Where Temple's bound loses for ¹A₁, ³A₁ and ³B₂ in two electrons on charges 1/2, 1, 1/2, 1/2 and 1/2 (centred square, R = 3 bohr)

Two electrons move in the continuum around fixed point charges: X(2), X(3), X(4) and X(5) go round a square, at a distance R from X(1) at its centre, where R = 3. In atomic units Ĥ = h₁ + h₂ + 1/r₁₂, with h = −∇²/2 − (1/2)/r_X(1) − 1/r_X(2) − (1/2)/r_X(3) − (1/2)/r_X(4) − (1/2)/r_X(5). Energies omit the Coulomb energy among the centres, 3·(1/4)/3 + (1/2)/3 + 2·(1/4)/4.243 + 2·(1/2)/4.243 + (1/4)/6 + (1/2)/6 ≈ 0.895. The point group is C2v, with X(1) at (0, 0, −0.50), X(2) at (0, 0, 2.50), X(3) at (0, 3.00, −0.50) and X(4) at (0, 0, −3.50) and the others placed by symmetry. In each of the sectors ¹A₁ (totally symmetric), ³A₁ and ³B₂ (transforming like y), the levels are E₀ ≤ E₁ ≤ …, with each multiplet counted once. How is a trial function's residual spread over kinetic energy, and what does weighting it gain?

Bounds are rounded outwards (lower ones and ρ down, upper ones up), and gaps and percentages come from the printed numbers. Gaps, w and w·m are rounded up, and shares of ‖r‖² down.

Certified lower bounds on the levels of h include −1.0267 (1a₁), −0.8209 (2a₁), −0.6868 (1b₂), −0.5728 (3a₁), −0.5249 (4a₁) and −0.4547 (2b₂). Their sums bound the levels of Ĥ, as the repulsion is positive. Bazley's projection, 1/r₁₂ ≥ (Q r₁₂ Q)⁻¹ with Q spanned by the pairs of 37 orbitals, restores part of it:

sector | some low configurations without repulsion | Bazley's E₀ ≥ | Bazley's E₁ ≥
¹A₁ | (1a₁)² −2.0534, 1a₁ 2a₁ −1.8476, (2a₁)² −1.6418 | −1.6641 | −1.4678
³A₁ | 1a₁ 2a₁ −1.8476, 1a₁ 3a₁ −1.5995, 1a₁ 4a₁ −1.5516 | −1.5944 | −1.3829
³B₂ | 1a₁ 1b₂ −1.7135, 2a₁ 1b₂ −1.5077, 1a₁ 2b₂ −1.4814 | −1.4685 | −1.2777

For a normalized ψ of K symmetrized correlated Gaussians, λ = ⟨Ĥ⟩ is an upper bound and r = (Ĥ − λ)ψ is the residual. If λ < ρ ≤ E₁, then (Ĥ − E₀)(Ĥ − ρ) ≥ 0, which gives Temple's E₀ ≥ λ − ‖r‖²/(ρ − λ). Even with half its kinetic energy, h is certified to stay above −1.71. So with T the electrons' kinetic energy and any s > 0, Ĥ + c ≥ (T + s)/2 for c = 3.42 + s/2. Dividing the product by Ĥ + c discounts the residual's short wavelengths, and gives the weighted bound E₀ ≥ λ − μ(ρ + c)/(ρ − λ) for a certified μ ≥ 2⟨r|(T + s)⁻¹|r⟩. Both norms are rounded up far enough to cover the rounding of λ.

Both norms come from m(t) = ⟨r|exp(−tT)|r⟩, in which kinetic energies above about 1/t are damped: ‖r‖² = m(0), and μ must be at least 2∫exp(−st)m(t)dt over t > 0. That integrand is convex, so trapezoids overestimate it, and any μ ≥ Σ w·m will do. The weight w is exp(−st) times the lengths of the intervals beside t, with 2/s for the unbounded one. Each sector's first table has m for several bases, and that sum for the largest, all rounded up. Its second compares some smaller bases' gaps with their error, estimated by the height δ of their λ above the best one.

¹A₁ has ρ = −1.468, s = 1 and c = 3.92:

t | m, K = 16 | m, K = 64 | m, K = 256 | w | w·m
0 | 0.132 | 0.0338 | 0.00614 | 0.000100 | 6.14×10⁻⁷
0.0001 | not computed | not computed | 0.000410 | 0.000500 | 2.05×10⁻⁷
0.0005 | not computed | 0.00699 | 0.000128 | 0.00190 | 2.44×10⁻⁷
0.002 | 0.0529 | 0.00359 | 5.04×10⁻⁵ | 0.00949 | 4.79×10⁻⁷
0.01 | 0.0246 | 0.00117 | 1.64×10⁻⁵ | 0.0476 | 7.81×10⁻⁷
0.05 | 0.0102 | 0.000341 | 5.00×10⁻⁶ | 0.181 | 9.05×10⁻⁷
0.2 | 0.00287 | 9.77×10⁻⁵ | 1.39×10⁻⁶ | 0.778 | 1.09×10⁻⁶
1 | 0.000362 | 1.16×10⁻⁵ | 1.43×10⁻⁷ | 1.04 | 1.49×10⁻⁷

The sum is at most 4.47×10⁻⁶. With μ = 4.47×10⁻⁶ and λ = −1.6559895 the gap is 4.47×10⁻⁶·2.452/0.1879895 ≤ 0.0000584, against Temple's 0.00614/0.1879895 ≤ 0.0327. So E₀ ∈ [−1.6560479, −1.6559895].

K | λ | δ | ‖r‖² | μ | Temple gap/δ | weighted gap/δ
2 | −1.609 | 0.0470 | 0.335 | 0.0663 | 51 | 25
4 | −1.629 | 0.0270 | 0.254 | 0.0366 | 58 | 21
8 | −1.645 | 0.0110 | 0.195 | 0.0173 | 100 | 22
16 | −1.6527 | 0.00329 | 0.132 | 0.00639 | 217 | 26
64 | −1.65587 | 0.000120 | 0.0338 | 0.000270 | 1499 | 29

³A₁ has ρ = −1.383, s = 1 and c = 3.92:

t | m, K = 16 | m, K = 64 | m, K = 256 | w | w·m
0 | 0.142 | 0.0290 | 0.00589 | 2.00×10⁻⁵ | 1.18×10⁻⁷
2×10⁻⁵ | not computed | not computed | 0.000862 | 0.000100 | 8.62×10⁻⁸
0.0001 | not computed | not computed | 0.000337 | 0.000480 | 1.62×10⁻⁷
0.0005 | not computed | 0.00487 | 9.88×10⁻⁵ | 0.00190 | 1.88×10⁻⁷
0.002 | 0.0516 | 0.00235 | 3.64×10⁻⁵ | 0.00949 | 3.46×10⁻⁷
0.01 | 0.0204 | 0.000707 | 1.21×10⁻⁵ | 0.0476 | 5.76×10⁻⁷
0.05 | 0.00722 | 0.000216 | 3.89×10⁻⁶ | 0.181 | 7.05×10⁻⁷
0.2 | 0.00214 | 6.86×10⁻⁵ | 1.18×10⁻⁶ | 0.778 | 9.19×10⁻⁷
1 | 0.000280 | 8.33×10⁻⁶ | 1.30×10⁻⁷ | 1.04 | 1.36×10⁻⁷

The sum is at most 3.24×10⁻⁶. With μ = 3.24×10⁻⁶ and λ = −1.5903871 the gap is 3.24×10⁻⁶·2.537/0.2073871 ≤ 0.0000397, against Temple's 0.00589/0.2073871 ≤ 0.0285. So E₀ ∈ [−1.5904268, −1.5903871].

K | λ | δ | ‖r‖² | μ | Temple gap/δ | weighted gap/δ
1 | −1.489 | 0.101 | 0.356 | 0.132 | 33 | 31
2 | −1.549 | 0.0414 | 0.344 | 0.0535 | 50 | 20
4 | −1.567 | 0.0234 | 0.247 | 0.0267 | 57 | 16
16 | −1.5877 | 0.00269 | 0.142 | 0.00502 | 258 | 23

³B₂ has ρ = −1.278, s = 1 and c = 3.92:

t | m, K = 16 | m, K = 64 | m, K = 256 | w | w·m
0 | 0.0929 | 0.0230 | 0.00453 | 0.000100 | 4.53×10⁻⁷
0.0001 | not computed | not computed | 0.000233 | 0.000500 | 1.17×10⁻⁷
0.0005 | not computed | 0.00331 | 8.48×10⁻⁵ | 0.00190 | 1.62×10⁻⁷
0.002 | 0.0298 | 0.00146 | 3.60×10⁻⁵ | 0.00949 | 3.42×10⁻⁷
0.01 | 0.0110 | 0.000516 | 1.30×10⁻⁵ | 0.0476 | 6.19×10⁻⁷
0.05 | 0.00422 | 0.000179 | 4.24×10⁻⁶ | 0.181 | 7.68×10⁻⁷
0.2 | 0.00159 | 5.74×10⁻⁵ | 1.27×10⁻⁶ | 0.778 | 9.89×10⁻⁷
1 | 0.000275 | 6.78×10⁻⁶ | 1.42×10⁻⁷ | 1.04 | 1.48×10⁻⁷

The sum is at most 3.60×10⁻⁶. With μ = 3.60×10⁻⁶ and λ = −1.4646579 the gap is 3.60×10⁻⁶·2.642/0.1866579 ≤ 0.0000510, against Temple's 0.00453/0.1866579 ≤ 0.0243. So E₀ ∈ [−1.4647089, −1.4646579].

K | λ | δ | ‖r‖² | μ | Temple gap/δ | weighted gap/δ
1 | −1.362 | 0.103 | 0.186 | 0.0963 | 21 | 29
2 | −1.423 | 0.0417 | 0.274 | 0.0550 | 45 | 24
4 | −1.445 | 0.0197 | 0.210 | 0.0245 | 64 | 20
16 | −1.4627 | 0.00196 | 0.0929 | 0.00328 | 257 | 24

At most 2.72 m(t) of ‖r‖² can lie at kinetic energies T < 1/t, so the rest lies higher. That share is shown for the largest basis, using a lower bound on its ‖r‖². The table also gives the factors by which the error and the two norms fall as K grows, and the enclosure's width relative to the ionization energy (the ion's ground energy, from a separate trial function, less this level's upper bound: −1.026 + 1.655 = 0.629 for ¹A₁, −1.026 + 1.590 = 0.564 for ³A₁, −1.026 + 1.464 = 0.438 for ³B₂).

sector | share of ‖r‖² | K | δ falls by | μ by | ‖r‖² by | width | seconds for the largest basis
¹A₁ | 1 − 2.72·0.000410/0.00612 ≥ 81% at T > 10000 | 8 → 64 | 92 | 64 | 5.8 | 0.0093% | 120
³A₁ | 1 − 2.72·0.000337/0.00587 ≥ 84% at T > 10000 | 2 → 16 | 15 | 11 | 2.4 | 0.0070% | 120
³B₂ | 1 − 2.72·0.000233/0.00452 ≥ 85% at T > 10000 | 2 → 16 | 21 | 17 | 2.9 | 0.012% | 130